Which operators carry a lower bound: 4 electrons in 4 orbitals of glyoxylic acid with its O1–C2 bond stretched to 2.20 Å

Glyoxylic acid (C₂H₂O₃, SMILES O=CC(=O)O, with its heavy atoms numbered from the left), with its O1–C2 bond stretched from 1.19 to 2.20 Å. We keep 4 electrons in 4 localized RHF/6-31G* orbitals, and freeze the other 34. Filled in the mean field: 1 = σ(O1–C2), 2 = p(O1). Empty: 3 = p(C2), 4 = σ*(O1–C2).

Let a_p and b_p remove an up and a down electron from orbital p, and E_pq = a_p†a_q + b_p†b_q. Then H = Σ h_pq E_pq + ½ Σ (pq|rs) (E_pq E_rs − δ_qr E_ps) is defined by these rounded integrals, with h_pq = h_qp and (pq|rs) = (qp|rs) = (rs|pq). Any others are set to zero. That can drop small repulsion integrals. With that and the rounding, this H is only a model of the active space. Energies are in millihartree.
h11 = −1794, h22 = −1904, h33 = −1370, h44 = −1867, h14 = −147, h23 = 31
(11|11) = 612, (11|22) = 327, (11|33) = 520, (11|44) = 392, (22|22) = 778, (22|33) = 235, (22|44) = 674, (33|33) = 610, (33|44) = 288, (44|44) = 727
(12|12) = 6, (13|13) = 65, (14|14) = 84, (23|23) = 7, (24|24) = 36, (34|34) = 9
(11|14) = −91, (11|23) = 15, (22|14) = 125, (22|23) = −53, (33|14) = −104, (33|23) = 26, (44|14) = 115, (44|23) = −39
(12|13) = 8, (12|24) = 12, (12|34) = −4, (13|34) = −22, (14|23) = −20, (24|34) = −3

E₀ is the lowest energy of this finite-basis H for N↑ = 2 up and N↓ = 2 down electrons. Write u_p = a_p†a_p and d_p = b_p†b_p for the occupations. ⟨H⟩ is linear in the moments, the expectation values of normal-ordered products, which make up the reduced density matrices (RDMs). As H is real, we can take the state to be real, so that a product and its adjoint have the same moment. We also average every state over exchanging up and down, so that ⟨d1⟩ = ⟨u1⟩ and so on. Minimizing ⟨H⟩ over all values of the moments that meet a chosen set of necessary conditions is a semidefinite program, and gives a lower bound (the variational 2-RDM method, or bootstrap).

The N-representability conditions that we impose are:
- Sum rules: ⟨(N↑ − 2)X⟩ = ⟨(N↓ − 2)X⟩ = 0, where X is 1, a_p†a_q or b_p†b_q.
- Box bounds: a product of occupations has a moment between 0 and 1, and any other moment is within ±0.5.
- ⟨A†A⟩ ≥ 0 for each single operator A that is a product of one or two creators or annihilators.
- The square O†O has ⟨O†O⟩ ≥ 0 for every real combination O of the operators in a chosen basis, so that their moment matrix ⟨A†B⟩ is positive semidefinite. It has a block for each way of changing N↑ and N↓, up to exchanging them: a†a (with b†b and 1), a†b, aa, ba, a†a†, a†b†, a and a†. Complete blocks give the P (pair), Q (hole pair) and G (particle–hole) conditions.

This H is small enough to diagonalize, so we do that first. To make a trial state, we take the main kets of the exact lowest state, and optimize and round their amplitudes. This trial state, which we don't normalize, gives an upper bound. In its kets, pq creates the singlet pair a_p†b_q† + a_q†b_p†, and pp creates a_p†b_p†.
ψ = 20|14 23⟩ + 19|11 22⟩ + 19|11 23⟩ + 8|13 24⟩ + 5|14 22⟩ − 3|23 44⟩ − 2|22 44⟩ − |11 33⟩
Its energy is U ≈ −4788.750. The orbitals hold 1.45, 1.17, 0.83 and 0.55 electrons. By the gap we mean U minus the lower bound, and by a gain or loss a rise or fall of the lower bound. We also use E₀ to judge our progress and decide when to stop.

We start with all 101 operators in the basis. The bound is then −4803.96, and the gap is 15.21. Adding the T1 and T2 conditions as well, ⟨O†O + OO†⟩ ≥ 0 for every cubic O, would leave 5.23. The question is which of our operators the bound needs, if we let the gap grow to a limit of about 97. Choices are made before rounding, and ties or very near ties are broken arbitrarily. Gains, losses and computed bounds follow from the rounded gaps, so a very small gain or loss shows as zero. Moments, matrix entries, weights and other diagnostics are each rounded from unrounded values, so they can disagree in the last digits, or show as zero when small. Numbers are computed in floating point unless they are called proved. Proved bounds are rounded outwards, and the windows between them come from the printed numbers. By the minimizer we mean the optimal moments, taken near their analytic centre if they aren't unique.

Leaving aside the smallest blocks:
block | operators | gap without it | gap with no other block
a†a | 33 | 587 | 37.5
a†b | 16 | 18.63 | 1333
aa | 6 | 15.21 | 2209
ba | 16 | 20.14 | 1163
a†a† | 6 | 15.21 | 2209
a†b† | 16 | 17.59 | 1120

The dual solution is a certificate: it writes ⟨H⟩ as the bound plus nonnegative terms, such as weighted squares. A term's slack is its value in ψ, so the slacks add up to the gap and show where the bound, or ψ, falls short. In a tight certificate, an operator's square can therefore have a large weight only if the operator nearly annihilates ψ. A certificate's split into squares isn't unique, so squares that we quote in different places can come from different splits.

These are some of the certificate's main squares:
weight | operator | slack
309 | u2 + 0.95 d2 + 0.88 u4 − 1.92 + … | 2.5
51 | d4 − 0.65 u3 + 0.56 d2 − 0.79 + … | 1.5
33 | a1†a3 + 0.89 b1†b3 + 0.47 b1†b2 + 0.41 b4†b2 + … | 1.2
21 | d3 − 0.9 u4 + 0.74 d2 − 0.42 a1†a4 + … | 1.1
18 | b3a1 + b1a3 − 0.65 b4a3 − 0.65 b3a4 + … | 0.6

We first remove the whole of blocks aa, a†a†, a and a†, which leaves a gap of 15.57. We then try removing each operator in turn, and drop u1, a2†a1, a3†a2, d1, a1†b2, a1†b3, a2†b1, a2†b4, a3†b1, a3†b4, a4†b2, a4†b3, b2a1, b1a2, b3a2, b2a3, a1†b3†, a2†b3†, a3†b1†, a3†b4† and a4†b3†, which add little. That leaves a gap of 16.00. From here we remove one operator at a time. Removing an operator is like adding an infinite ε to its diagonal entry in the moment matrix. As ε grows, the bound falls at the rate Z, the operator's diagonal entry in the certificate's Gram matrix. But Z shrinks as other operators take over, at first over the range r = −Z/(dZ/dε). So Zr is a rough guide to the loss. It is usually too low, and far too low if the others can't take over fully. One extra solve gives Z and r for every operator, from the interior-point solver's Hessian on the central path at a barrier weight of gap/200. The first time, we try every removal by solving again. After that we try the four with the least Zr, five at random, and those that lost least when last tried. We take the one that loses least, and the tables show it with a random sample of the others that we tried.

Next we remove these, with the gap after each: a3†a4 → 16.14; b4a1 → 16.38.

With 58 operators left, the gap is 16.38. We try 9 removals, and show 8.
operator | Z | r | Zr | loss
a1†a2 | 10 | 0.018 | 0.18 | 0.55
u2 | 268 | 0.028 | 7.5 | 91.7
a4†a3 | 4.6 | 0.038 | 0.17 | 0.32
b4†b2 | 12 | 0.13 | 1.6 | 2.63
a1†b4 | 5.7 | 0.031 | 0.18 | 0.31
a3†b3 | 1.6 | 0.21 | 0.34 | 0.42
b1a4 | 6.9 | 0.25 | 1.7 | 2.61
a1†b2† | 4.0 | 0.059 | 0.24 | 0.25
We remove a1†b2†, which puts a pair into σ(O1–C2) and p(O1).
The new minimizer has ⟨u2⟩ = 0.616 (0.587 in ψ) and ⟨a2†b4†b2a4⟩ = −0.12 (−0.08 in ψ; coefficient 72 in ⟨H⟩, counting every term with this moment). For A = a2†b4†, B = a4†b2†, C = a1†b2† and D = a2†b1†,
⟨A†A⟩ = 1 − ⟨u2⟩ − ⟨u4⟩ + ⟨u2d4⟩ = 0.215
⟨A†B⟩ = ⟨a2†b4†b2a4⟩ = −0.118, ⟨B†B⟩ = 1 − ⟨u2⟩ − ⟨u4⟩ + ⟨u2d4⟩ = 0.215
⟨A†C⟩ = ⟨a1†b2†b4a2⟩ = −0.063, ⟨B†C⟩ = −⟨a1†a4⟩ + ⟨d2a1†a4⟩ = −0.128, ⟨C†C⟩ = 1 − ⟨u1⟩ − ⟨u2⟩ + ⟨u1d2⟩ = 0.193
⟨A†D⟩ = −⟨a1†a4⟩ + ⟨d2a1†a4⟩ = −0.128, ⟨B†D⟩ = ⟨a1†b2†b4a2⟩ = −0.063, ⟨C†D⟩ = ⟨a1†b2†b1a2⟩ = 0.114, ⟨D†D⟩ = 1 − ⟨u1⟩ − ⟨u2⟩ + ⟨u1d2⟩ = 0.193
So O = A + B + 0.6C + 0.6D has ⟨O†O⟩ = −0.043, against 0.033 in ψ.

Next we remove these, with the gap after each: a2†b1† → 16.65; a2†b4† → 16.65; a4†b2† → 16.65; a1†b4 → 16.74.

With 53 operators left, the gap is 16.74. We try 9 removals, and show 6.
operator | Z | r | Zr | loss
u2 | 285 | 0.035 | 10 | 104.4
a3†a1 | 1.3 | 0.23 | 0.30 | 0.27
d3 | 17 | 0.013 | 0.22 | 0.35
d4 | 290 | 0.048 | 14 | 92.9
b3a1 | 24 | 0.067 | 1.6 | 3.19
b4a2 | 4.6 | 0.037 | 0.17 | 0.36
We remove a3†a1, which moves an electron from σ(O1–C2) to p(C2).
The new minimizer has ⟨u3⟩ = 0.3162 (0.41 in ψ), ⟨u1⟩ = 0.77, ⟨u1u3⟩ = 0.2589, ⟨a1†b3†b1a3⟩ = −0.0496 and ⟨a1†b1†b3a3⟩ = −0.0652. For O = a1†a3 + b1†b3 + 0.14 a3†a1 + 0.14 b3†b1,
⟨O†O⟩ = 2[⟨u3⟩ − ⟨u1u3⟩] + 0.0392[⟨u1⟩ − ⟨u1u3⟩] + 2.0392⟨a1†b3†b1a3⟩ + 0.56⟨a1†b1†b3a3⟩ = 0.1146 + 0.0200 − 0.1011 − 0.0365 = −0.0030, against 0.034 in ψ.

With 52 operators left, the gap is 17.01. We try 8 removals, and show 5.
operator | Z | r | Zr | loss
a1†a2 | 12 | 0.022 | 0.26 | 3.24
u3 | 17 | 0.014 | 0.24 | 0.43
b4a2 | 4.9 | 0.033 | 0.16 | 0.33
b4a3 | 9.1 | 0.074 | 0.67 | 3.12
b2a4 | 4.9 | 0.033 | 0.16 | 0.33
We remove b4a2, which takes a pair from p(O1) and σ*(O1–C2).
The new minimizer has ⟨a2†b4†b2a4⟩ = −0.1306 (−0.08 in ψ; coefficient 72 in ⟨H⟩), ⟨a1†b3†b2a4⟩ = −0.0328 (0.02 in ψ; coefficient −80 in ⟨H⟩), ⟨u1d3⟩ = 0.139 (0.24 in ψ), ⟨u2d4⟩ = 0.1417, ⟨u3d4⟩ = 0.196, ⟨d3a1†a4⟩ = 0.111, ⟨d4a2†a3⟩ = 0.0421, ⟨a1†b3†b4a2⟩ = 0.023 and ⟨a2†b4†b3a4⟩ = 0.008. For O = b2a4 + 0.8 b4a2 + 0.5 b3a1 − 0.5 b3a4,
⟨O†O⟩ = 1.64⟨u2d4⟩ + 0.25⟨u1d3⟩ + 0.25⟨u3d4⟩ + 1.6⟨a2†b4†b2a4⟩ + ⟨a1†b3†b2a4⟩ − ⟨d4a2†a3⟩ + 0.8⟨a1†b3†b4a2⟩ − 0.8⟨a2†b4†b3a4⟩ − 0.5⟨d3a1†a4⟩ = 0.3161 (diagonal) − 0.3274 (cross terms) = −0.0113, against 0.053 in ψ.

Next we remove d3, which leaves a gap of 17.82.

With 50 operators left, the gap is 17.82. We try 14 removals, and show 8.
operator | Z | r | Zr | loss
a1†a2 | 12 | 0.024 | 0.29 | 2.68
u3 | 25 | 0.051 | 1.3 | 2.49
a4†a3 | 5.0 | 0.066 | 0.33 | 1.51
b2†b1 | 1.6 | 0.32 | 0.51 | 1.11
b4†b1 | 11 | 0.34 | 3.7 | 3.81
a2†b2 | 1.6 | 0.21 | 0.34 | 0.47
a3†b3† | 3.2 | 0.19 | 0.61 | 0.78
a4†b1† | 25 | 0.029 | 0.73 | 1.25
We remove a2†b2, which flips the spin in p(O1).

With 49 operators left, the gap is 18.29. We try 11 removals, and show 7.
operator | Z | r | Zr | loss
a4†a3 | 4.1 | 0.074 | 0.30 | 1.43
b1†b2 | 29 | 0.050 | 1.5 | 8.75
b1†b4 | 71 | 0.058 | 4.1 | 31.8
b3a1 | 29 | 0.084 | 2.4 | 4.65
b2a4 | 1.6 | 0.23 | 0.37 | 1.33
a1†b4† | 19 | 0.020 | 0.38 | 0.75
a3†b3† | 3.3 | 0.19 | 0.63 | 0.77
We remove a1†b4†, which puts a pair into σ(O1–C2) and σ*(O1–C2).
The new minimizer has ⟨u1⟩ = 0.795 (0.72 in ψ), ⟨u4⟩ = 0.320 (0.28 in ψ), ⟨u1d4⟩ = 0.246 and ⟨a1†b4†b1a4⟩ = 0.155. For O = a1†b4† − a4†b1†,
⟨O†O⟩ = 2[1 − ⟨u1⟩ − ⟨u4⟩ + ⟨u1d4⟩] − 2⟨a1†b4†b1a4⟩ = 0.262 − 0.310 = −0.048, against 0.054 in ψ.

Next we remove these, with the gap after each: a3†b3† → 19.55; a4†b4 → 20.21; a4†a3 → 20.64.

With 45 operators left, the gap is 20.64. We try 14 removals, and show 6.
operator | Z | r | Zr | loss
b4†b3 | 17 | 0.39 | 6.6 | 8.93
a3†b2 | 3.7 | 0.25 | 0.93 | 1.58
a3†b3 | 9.3 | 0.34 | 3.2 | 3.59
b2a4 | 1.5 | 0.13 | 0.20 | 0.57
b4a4 | 33 | 0.050 | 1.7 | 10.8
a2†b2† | 43 | 0.034 | 1.5 | 1.98
We remove b2a4, which takes a pair from p(O1) and σ*(O1–C2).
The new minimizer has ⟨a1†b3†b2a4⟩ = −0.12 (0.02 in ψ; coefficient −80 in ⟨H⟩), ⟨d4a2†a3⟩ = 0.14 (0.04 in ψ; coefficient −156 in ⟨H⟩), ⟨u1d3⟩ = 0.14 (0.24 in ψ), ⟨u2d4⟩ = 0.14, ⟨u3d4⟩ = 0.20 and ⟨d3a1†a4⟩ = 0.11. For O = b2a4 + 0.9 b3a1 − 0.8 b3a4,
⟨O†O⟩ = ⟨u2d4⟩ + 0.81⟨u1d3⟩ + 0.64⟨u3d4⟩ + 1.8⟨a1†b3†b2a4⟩ − 1.6⟨d4a2†a3⟩ − 1.44⟨d3a1†a4⟩ = 0.14 + 0.11 + 0.13 − 0.22 − 0.22 − 0.16 = −0.22, against 0.19 in ψ.

Next we remove these, with the gap after each: a1†b1† → 21.69; a3†b2† → 22.26.

With 42 operators left, the gap is 22.26. We try 9 removals, and show 7.
operator | Z | r | Zr | loss
a4†a1 | 7.6 | 0.19 | 1.4 | 2.11
u4 | 299 | 0.17 | 51 | 127.8
b1†b4 | 90 | 0.060 | 5.4 | 111.6
a3†b2 | 3.0 | 0.20 | 0.60 | 0.87
b2a2 | 2.3 | 0.28 | 0.64 | 2.67
a2†b2† | 31 | 0.043 | 1.3 | 1.28
a4†b4† | 7.4 | 0.11 | 0.81 | 1.25
We remove a3†b2, which moves an electron from p(O1) to p(C2) and flips its spin.
The new minimizer has ⟨d3a2†a3⟩ = −0.102 (−0.01 in ψ; coefficient 104 in ⟨H⟩), ⟨u3⟩ = 0.315 (0.41 in ψ), ⟨u2⟩ = 0.60, ⟨u2d3⟩ = 0.264, ⟨u3d3⟩ = 0.013, ⟨a2†a3⟩ = 0.164 and ⟨a2†b2†b3a3⟩ = −0.007. For O = a2†b3 − 0.8 a3†b3 + 0.5 a3†b2,
⟨O†O⟩ = [⟨u3⟩ − ⟨u2d3⟩] + 0.64[⟨u3⟩ − ⟨u3d3⟩] + 0.25[⟨u2⟩ − ⟨u2d3⟩] + 1.6⟨d3a2†a3⟩ − ⟨a2†b2†b3a3⟩ − 0.8[⟨a2†a3⟩ − ⟨d3a2†a3⟩] = 0.051 + 0.193 + 0.084 − 0.163 + 0.007 − 0.213 = −0.041, against 0.16 in ψ.

With 41 operators left, the gap is 23.13. We try 8 removals, and show 6.
operator | Z | r | Zr | loss
a2†a3 | 13 | 0.22 | 2.9 | 13.3
b3†b2 | 4.7 | 1.6 | 7.5 | 38.0
a1†b1 | 7.0 | 0.14 | 1.0 | 2.22
a4†b1 | 4.3 | 0.33 | 1.4 | 2.98
b2a2 | 2.2 | 0.23 | 0.51 | 1.86
a4†b1† | 14 | 0.046 | 0.64 | 1.18
We remove a4†b1†, which puts a pair into σ(O1–C2) and σ*(O1–C2).
The new minimizer has ⟨a2†b2†b4a4⟩ = −0.06 (0.00 in ψ; coefficient 72 in ⟨H⟩) and ⟨u4⟩ = 0.33 (0.28 in ψ). For A = a2†b2†, B = a4†b1† and C = a4†b4†,
⟨A†A⟩ = 1 − 2⟨u2⟩ + ⟨u2d2⟩ = 0.01
⟨A†B⟩ = ⟨a1†b4†b2a2⟩ = −0.033, ⟨B†B⟩ = 1 − ⟨u1⟩ − ⟨u4⟩ + ⟨u1d4⟩ = 0.15
⟨A†C⟩ = ⟨a2†b2†b4a4⟩ = −0.06, ⟨B†C⟩ = −⟨a1†a4⟩ + ⟨d4a1†a4⟩ = −0.23, ⟨C†C⟩ = 1 − 2⟨u4⟩ + ⟨u4d4⟩ = 0.39
So O = A + 0.8B + 0.6C has ⟨O†O⟩ = −0.10, against 0.034 in ψ.

Next we remove these, with the gap after each: a2†b2† → 24.52; a4†b4† → 24.52.

With 38 operators left, the gap is 24.52. We try 12 removals, and show 8.
operator | Z | r | Zr | loss
u3 | 45 | 0.10 | 4.5 | 9.9
b1†b2 | 32 | 0.19 | 6.1 | 12.1
b1†b4 | 90 | 0.045 | 4.1 | 110.6
b3†b1 | 5.7 | 0.37 | 2.1 | 4.04
b3†b4 | 7.6 | 0.43 | 3.3 | 8.5
a1†b1 | 7.5 | 0.13 | 1.0 | 1.79
b2a2 | 3.8 | 0.23 | 0.87 | 3.61
b1a4 | 5.2 | 0.26 | 1.4 | 3.06
We remove a1†b1, which flips the spin in σ(O1–C2).
The new minimizer has ⟨u1d1⟩ = 0.631 (0.46 in ψ), ⟨u3⟩ = 0.288 (0.41 in ψ), ⟨a1†b2†b1a3⟩ = 0.009 (−0.017 in ψ; coefficient 32 in ⟨H⟩), ⟨u1⟩ = 0.789, ⟨u1d4⟩ = 0.24, ⟨u2d3⟩ = 0.247, ⟨d1a1†a4⟩ = 0.265 and ⟨a1†b2†b4a3⟩ = 0.095. For O = a2†b3 + 0.9 a1†b1 + 0.6 a4†b1,
⟨O†O⟩ = [⟨u3⟩ − ⟨u2d3⟩] + 0.81[⟨u1⟩ − ⟨u1d1⟩] + 0.36[⟨u1⟩ − ⟨u1d4⟩] − 1.8⟨a1†b2†b1a3⟩ − 1.2⟨a1†b2†b4a3⟩ − 1.08⟨d1a1†a4⟩ = 0.041 + 0.128 + 0.198 − 0.016 − 0.114 − 0.286 = −0.049, against 0.051 in ψ.

Next we remove these, with the gap after each: a4†b1 → 27.55; a2†b3 → 28.22; a3†b3 → 28.22.

With 34 operators left, the gap is 28.22. We try 11 removals, and show 6.
operator | Z | r | Zr | loss
a1†a2 | 16 | 0.062 | 1.0 | 22.7
a4†a1 | 8.8 | 0.13 | 1.1 | 1.41
b1†b3 | 42 | 0.053 | 2.2 | 8.2
b2†b1 | 2.7 | 0.37 | 1.0 | 3.0
b3a1 | 22 | 0.10 | 2.2 | 3.3
b1a4 | 6.2 | 0.22 | 1.4 | 2.4
We remove a4†a1, which moves an electron from σ(O1–C2) to σ*(O1–C2). That makes a1†a4 matter more: its loss rises from 112.7 to 161.5.
The new minimizer has ⟨a1†b1†b4a4⟩ = −0.1475 (−0.06 in ψ; coefficient 168 in ⟨H⟩), ⟨u1u4⟩ = 0.0728 (0.03 in ψ), ⟨u1⟩ = 0.782, ⟨u4⟩ = 0.2909 and ⟨a1†b4†b1a4⟩ = 0.1800. For O = a1†a4 − b1†b4 − 0.3 a4†a1 + 0.3 b4†b1,
⟨O†O⟩ = 2[⟨u4⟩ − ⟨u1u4⟩] + 0.18[⟨u1⟩ − ⟨u1u4⟩] − 2.18⟨a1†b4†b1a4⟩ + 1.2⟨a1†b1†b4a4⟩ = 0.4362 + 0.1277 − 0.3924 − 0.1770 = −0.0055, against 0.083 in ψ.

Next we remove b2a2, which leaves a gap of 32.1.

With 32 operators left, the gap is 32.1. We try 12 removals, and show 6.
operator | Z | r | Zr | loss
a2†a4 | 22 | 0.18 | 4.0 | 21.7
b1†b2 | 26 | 0.062 | 1.6 | 9.0
b4†b3 | 10 | 0.25 | 2.5 | 11.4
b3a1 | 25 | 0.10 | 2.5 | 3.6
b1a4 | 7.1 | 0.25 | 1.8 | 3.6
b3a4 | 11 | 0.10 | 1.1 | 11.3
We remove b3a1, which takes a pair from σ(O1–C2) and p(C2).
The new minimizer has ⟨a3†b4†b3a4⟩ = −0.05 (0.13 in ψ; coefficient 18 in ⟨H⟩), ⟨u1d3⟩ = 0.19, ⟨u3d4⟩ = 0.16, ⟨d3a1†a4⟩ = 0.11, ⟨a1†b3†b1a3⟩ = −0.08 and ⟨a1†b3†b4a3⟩ = 0.09. For O = b3a1 + b1a3 − b4a3 − b3a4,
⟨O†O⟩ = 2⟨u1d3⟩ + 2⟨u3d4⟩ + 2⟨a1†b3†b1a3⟩ − 4⟨a1†b3†b4a3⟩ − 4⟨d3a1†a4⟩ + 2⟨a3†b4†b3a4⟩ = 0.38 + 0.32 − 0.16 − 0.36 − 0.44 − 0.10 = −0.36, against 0.11 in ψ.

Next we remove b1a4, which leaves a gap of 37.9.

With 30 operators left, the gap is 37.9. We try 12 removals, and show 6.
operator | Z | r | Zr | loss
a1†a2 | 18 | 0.065 | 1.2 | 27.0
b1†b2 | 23 | 0.060 | 1.4 | 10.4
b1†b4 | 43 | 0.21 | 9.0 | 143.4
b2†b1 | 4.7 | 0.52 | 2.4 | 10.3
d2 | 319 | 0.35 | 112 | 280
b1a3 | 9.0 | 0.12 | 1.1 | 1.7
We remove b1a3, which takes a pair from σ(O1–C2) and p(C2).

With 29 operators left, the gap is 39.6. We try 9 removals, and show 8.
operator | Z | r | Zr | loss
a1†a2 | 18 | 0.069 | 1.2 | 27.2
a4†a2 | 19 | 0.16 | 3.0 | 8.8
b1†b2 | 23 | 0.065 | 1.5 | 11.0
b1†b4 | 46 | 0.21 | 10 | 146.7
b2†b1 | 4.8 | 0.54 | 2.6 | 10.6
b4†b1 | 28 | 2.0 | 56 | 63.2
b1a1 | 6.2 | 0.54 | 3.3 | 7.5
b4a4 | 19 | 0.091 | 1.7 | 11.1
We remove b1a1, which takes a pair from σ(O1–C2). That makes b3†b1 matter more: its loss rises from 13.2 to 59.3.

With 28 operators left, the gap is 47.1. We try 11 removals, and show 5.
operator | Z | r | Zr | loss
a1†a2 | 25 | 0.058 | 1.5 | 26.8
a1†a3 | 141 | 0.47 | 66 | 202.4
a4†a2 | 17 | 0.19 | 3.2 | 12.0
b1†b2 | 24 | 0.047 | 1.1 | 12.3
b3a3 | 62 | 0.0073 | 0.45 | 9.0
We remove b3a3, which takes a pair from p(C2).

Next we remove b4a4, which leaves a gap of 56.1.

With 26 operators left, the gap is 56.1. We try 8 removals.
operator | Z | r | Zr | loss
a1†a2 | 25 | 0.065 | 1.6 | 26.8
a1†a3 | 140 | 0.49 | 69 | 202.4
a4†a2 | 17 | 0.21 | 3.6 | 12.0
b1†b2 | 23 | 0.052 | 1.2 | 12.3
b2†b1 | 5.2 | 0.47 | 2.4 | 9.2
b2†b4 | 23 | 0.20 | 4.6 | 19.2
b4a3 | 10 | 0.32 | 3.2 | 6.5
b3a4 | 10 | 0.32 | 3.2 | 6.5
We remove b4a3, which takes a pair from p(C2) and σ*(O1–C2).

Next we remove b3a4, which leaves a gap of 62.6.

With 24 operators left, the gap is 62.6. We try 10 removals, and show 7.
operator | Z | r | Zr | loss
1 | 1269 | 0.39 | 495 | 647
a1†a2 | 27 | 0.060 | 1.6 | 26.8
a2†a3 | 15 | 0.29 | 4.4 | 21.5
a4†a2 | 17 | 0.23 | 3.9 | 12.7
b1†b3 | 35 | 0.49 | 17 | 61.7
b2†b1 | 5.5 | 0.43 | 2.4 | 9.1
b2†b4 | 23 | 0.22 | 5.1 | 20.0
We remove b2†b1, which moves an electron from σ(O1–C2) to p(O1).

Next we remove a4†a2, which leaves a gap of 85.0.

Every removal that we try now would take the gap past our limit, so we stop. A check of all the removals shows that the cheapest, of b1†b2, would raise it to 100.3. We end with these 22 operators, for which the bound is −4873.8 and the gap is 85.0:
Block a†a: all but u1, a2†a1, a3†a1, a3†a2, a3†a4, a4†a1, a4†a2, a4†a3, d1, b2†b1 and d3

Losses don't add. Two operators that can stand in for each other lose more together than the sum, and two that need each other lose less. We try a random 40 of the 231 pairs that share an orbital or a block. These are the three that lose most relative to the sum, the two that lose least, and three more at random:
A | B | without A | without B | without both
a1†a2 | b1†b2 | 55.0 | 15.3 | 108.7
a1†a2 | b3†b1 | 55.0 | 66.9 | 106.3
a1†a2 | b4†b2 | 55.0 | 54.8 | 88.7
a1†a4 | u2 | 228 | 209.2 | 767
a1†a4 | b1†b4 | 228 | 140.7 | 566
u4 | b3†b4 | 238 | 63.3 | 302
b2†b3 | b4†b3 | 18.3 | 63.1 | 77.1
b4†b1 | b4†b2 | 128.0 | 54.8 | 181.6

For comparison, a greedy search upwards from an empty basis picks these, with the gap after each: a2a1 and a4a2 → 2364; b3a1 and b3a4 → 2011; b1a1, b4a1, b3a3 and b1a4 → 1527; a4a3 → 1411; b2a1 and b1a3 → 1187; b3a2 → 1082; b2a2 and b4a4 → 894; b2a4 → 797; b4a2 → 737; a3a1 → 681; a1†b1† and a1†b4† → 648; b2a3 → 635; b4a3 → 622. It takes one more step, to a gap of 615 with 22 operators added in all, but we undo it because it gains less per operator than this search's threshold for a last step, about 1.5% of the gap. The operators left by pruning had no such threshold to meet, so the comparison isn't on equal terms.

The sum-of-squares certificate for the conditions that we chose, rounded to rational numbers and verified in exact arithmetic, proves E₀ ≥ −4873.8. These are some of its main squares:
weight | operator | slack
374 | u2 + 0.88 d2 + 0.88 u4 − 1.82 + … | 10
150 | a1†a3 + 0.43 b1†b3 + 0.43 b3†b1 − 0.29 b3†b4 + … | 14
64 | b1†b2 − 0.45 b4†b3 + 0.44 b4†b2 + 0.19 a2†a4 + … | 11
44 | a2†a4 + 0.75 b2†b4 + 0.69 b4†b2 + 0.46 a1†a2 + … | 7
40 | d4 + 0.88 u4 + 0.86 a1†a4 − 1.04 + … | 5
10 | u3 + 0.96 a1†a4 + 0.75 b2†b3 + 0.6 u4 + … | 4

With the trial state, we have proved −4873.8 ≤ E₀ ≤ −4788.7, a window of 85.1. Our earlier diagonalization gave E₀ ≈ −4792.1, so the lower bound is off by 81.7 and the upper by 3.4.